Classical spins with compass and off-diagonal terms on the square lattice, with J₁, K₁ and Γ₂

The infinite square lattice consists of the integer points (x, y), with metric R² = x² + y². Each site has a classical unit vector S in three dimensions, and each pair of class 1 has the energy J₁ S·S′ + K₁(n·S)(n·S′) and each pair of class 2 has the energy −Γ₂ n_αn_β(S_αS′_β + S_βS′_α). For the separation (x, y) from S to S′, n is the shortest integer vector along (x, y, 0), and α, β are the axes on which n is not zero.

class | R² | example | pairs per site
1 | 1 | (0,0) to (1,0) | 2
2 | 2 | (0,0) to (1,1) | 2

Bound the ground-state energy per site, E₀, for (J₁, K₁, Γ₂) = (−1, 5, 2), (−3, −4, 1), (6, −4, 3) and (−1, 2, 1).

Lower bounds given as decimals are rounded down. Gaps come from the printed bounds.

The Luttinger–Tisza method relaxes |S| = 1 on every site to ⟨|S|²⟩ = 1 on average. The energy is then a quadratic form in Fourier modes, so E₀ ≥ min λ(k), where λ is the lowest eigenvalue of Λ = ½ Σ M e^(ik·r), summed over the separations r, with M the matrix of a bond S·MS′. Here k·r = ux + vy. The nonzero upper entries are
Λ(x,x) = J₁(cos u + cos v) + K₁ cos u
Λ(x,y) = 2Γ₂ sin u sin v
Λ(y,y) = J₁(cos u + cos v) + K₁ cos v
Λ(z,z) = J₁(cos u + cos v)

Symmetric points of the zone, with some exact eigenvalues, are:
k₁ = (0°, 0°): 2J₁, 2J₁ + K₁ (×2)
k₂ = (180°, 0°): −K₁, 0, K₁
k₃ = (180°, 180°): −2J₁ − K₁ (×2), −2J₁

For (−1, 5, 2), the largest singular value of M is 4 in class 1 and 2 in class 2, so term by term E₀ ≥ −2·4 − 2·2 = −12.
In floating point, λ = −2, −5, −3 at the symmetric points. The least found is −5, at k₂. A grid of N steps along each reciprocal period misses at most B(2π/N)²/8, where B sums bounds on Λ's second derivatives in those phases. With B = 16, the grids N = 8, 64, 8192 (refined only where needed, in interval arithmetic) each have the least λ = −5, and so prove E₀ ≥ −6.3, −5.020, −5.0001.
Collinear spins with periods (1,0), (0,2), pointing along [0,1,0] at (0,0); [0,−1,0] at (0,1), have energies per site, coupling by coupling, of (0, −5, 0) and E = −5. So −5.0001 ≤ E₀ ≤ −5. Relative to the size of the upper bound, the gaps were 140% (terms) and 0.0020% (Luttinger–Tisza, all from the grid and rounding).

For (−3, −4, 1), the largest singular value of M is 7 in class 1 and 1 in class 2, so term by term E₀ ≥ −2·7 − 2·1 = −16.
Here λ = −10, −4, 6 at the symmetric points. The least found is −10, at k₁. With B = 18, the grids N = 8, 64, 8192 each have the least λ = −10, and so prove E₀ ≥ −11.4, −10.022, −10.0001.
Parallel spins along (0,1,0) have energies (−6, −4, 0) and E = −10. So −10.0001 ≤ E₀ ≤ −10. The gaps were 60% (terms) and 0.0010% (Luttinger–Tisza, all from the grid and rounding).

For (6, −4, 3), the largest singular value of M is 6 in class 1 and 3 in class 2, so term by term E₀ ≥ −2·6 − 2·3 = −18.
Here λ = 8, −4, −12 at the symmetric points. The least found is −12, at k₃. With B = 24, the grids N = 8, 64, 8192 each have the least λ = −12, and so prove E₀ ≥ −13.9, −12.029, −12.0001.
Collinear spins with periods (1,1), (1,−1), pointing along [0,0,1] at (0,0); [0,0,−1] at (1,0), have energies (−12, 0, 0) and E = −12. So −12.0001 ≤ E₀ ≤ −12. The gaps were 50% (terms) and 0.00083% (Luttinger–Tisza, all from the grid and rounding).

For (−1, 2, 1), the largest singular value of M is 1 in class 1 and 1 in class 2, so term by term E₀ ≥ −2·1 − 2·1 = −4.
Here λ = −2, −2, 0 at the symmetric points. The least found is −2, at k₁ and k₂. With B = 6, the grids N = 8, 64, 8192 each have the least λ = −2, and so prove E₀ ≥ −2.47, −2.0073, −2.0001.
Parallel spins along (0,0,1) have energies (−2, 0, 0) and E = −2. So −2.0001 ≤ E₀ ≤ −2. The gaps were 100% (terms) and 0.0050% (Luttinger–Tisza, all from the grid and rounding).